Anticommutation bounds for Ising bonds with mixed axes in a field on a 9-site fragment of the face-centred cubic lattice

With Pauli matrices X, Y, Z on 9 sites, H is the sum of
XᵢXⱼ on i–j = 3–5, 5–7
3ZᵢZⱼ on i–j = 1–4, 1–5, 1–7, 2–3, 2–5, 2–6, 3–9, 4–8, 5–8, 5–9, 6–9, 7–8
2YᵢYⱼ on i–j = 3–6, 4–7
−Zᵢ on every site
Bound its lowest eigenvalue E₀.

Bounds, including those on the stars' eigenvalues, are rounded outwards (lower ones down, upper ones up). Percentages come from the printed bounds.

The 25 terms alone give E₀ ≥ −11×1 − 12×3 − 2×2 = −51. If strings P anticommute in pairs, (Σ cP)² = Σ c². Split H into such groups, and add up their minima:
  X₃X₅ + 3Z₂Z₃ + 2Y₃Y₆ ≥ −√14
  X₅X₇ + 3Z₇Z₈ + 2Y₄Y₇ ≥ −√14
  the 19 terms left, one by one, ≥ −39
So E₀ ≥ −2×√14 − 10×3 − 9×1 ≥ −46.484.

Halving some terms between two groups does better:
  0.5X₃X₅ + 3Z₂Z₃ + Y₃Y₆ ≥ −√10.25
  0.5X₃X₅ + 3Z₃Z₉ + Y₃Y₆ ≥ −√10.25
  0.5X₅X₇ + 3Z₁Z₇ + Y₄Y₇ ≥ −√10.25
  0.5X₅X₇ + 3Z₇Z₈ + Y₄Y₇ ≥ −√10.25
  the 17 terms left, one by one, ≥ −33
So E₀ ≥ −4×√10.25 − 8×3 − 9×1 ≥ −45.807.

Or split H into stars, each with the field on a site and half of each of its bonds. Their lowest eigenvalues are at least −5.5 for {1,2,8,9}, −4.154 for {3,7}, −4.124 for {4,6} and −7.072 for {5}, so E₀ ≥ −45.628.

From above, take a stabilizer state with Z₃ = Z₄ = Z₅ = Z₆ = Z₇ = +1 and Z₁Z₄ = Z₂Z₃ = Z₃Z₉ = Z₄Z₈ = −1. Then Z₁Z₅ = Z₁Z₄·Z₄·Z₅ = −1, Z₁Z₇ = Z₁Z₄·Z₄·Z₇ = −1, Z₂Z₅ = Z₂Z₃·Z₃·Z₅ = −1, Z₂Z₆ = Z₂Z₃·Z₃·Z₆ = −1, Z₅Z₈ = Z₄Z₈·Z₄·Z₅ = −1, Z₅Z₉ = Z₃Z₉·Z₃·Z₅ = −1, Z₆Z₉ = Z₃Z₉·Z₃·Z₆ = −1, Z₇Z₈ = Z₄Z₈·Z₄·Z₇ = −1, Z₁ = Z₁Z₄·Z₄ = −1 (frustrated), Z₂ = Z₂Z₃·Z₃ = −1 (frustrated), Z₈ = Z₄Z₈·Z₄ = −1 (frustrated) and Z₉ = Z₃Z₉·Z₃ = −1 (frustrated). The other 4 terms average 0, as each anticommutes with one of these (X₃X₅ with Z₃, X₅X₇ with Z₅, Y₃Y₆ with Z₃, Y₄Y₇ with Z₄). So E₀ ≤ −12×3 − 5×1 + 4×1 = −37.

Diagonalization certifies −37.33390 ≤ E₀ ≤ −37.33389. Relative to that upper bound, the groups are 23% off, the stars 22% and the stabilizer state 0.89%. A moment bound minimizes ⟨H⟩ requiring only ⟨O†O⟩ ≥ 0, for O in the span of 1 and:
  the 27 single Paulis (29 moments after symmetry): E₀ ≥ −42.242, 13% off
  the 25 terms, knowing only which anticommute (Lovász): E₀ ≥ −45.358, 21% off
  the terms, with their true products (62 moments): E₀ ≥ −37.358, 0.065% off
  + all strings on a site or bond (200 moments, 0.1 s): E₀ ≥ −37.3339, <0.001% off
  + products of touching terms (256 moments, 0.2 s): E₀ ≥ −37.3339, <0.001% off
  + products of any two terms (547 moments, 3 s): E₀ ≥ −37.3339, <0.001% off

Uncertified means of each type of term:
term | Lovász | last relaxation | a ground state
XX | −0.073 | −0.050 | −0.050
ZZ | −0.991 | −0.992 | −0.992
YY | −0.141 | −0.141 | −0.141
Z | 0.995 | 0.106 | 0.106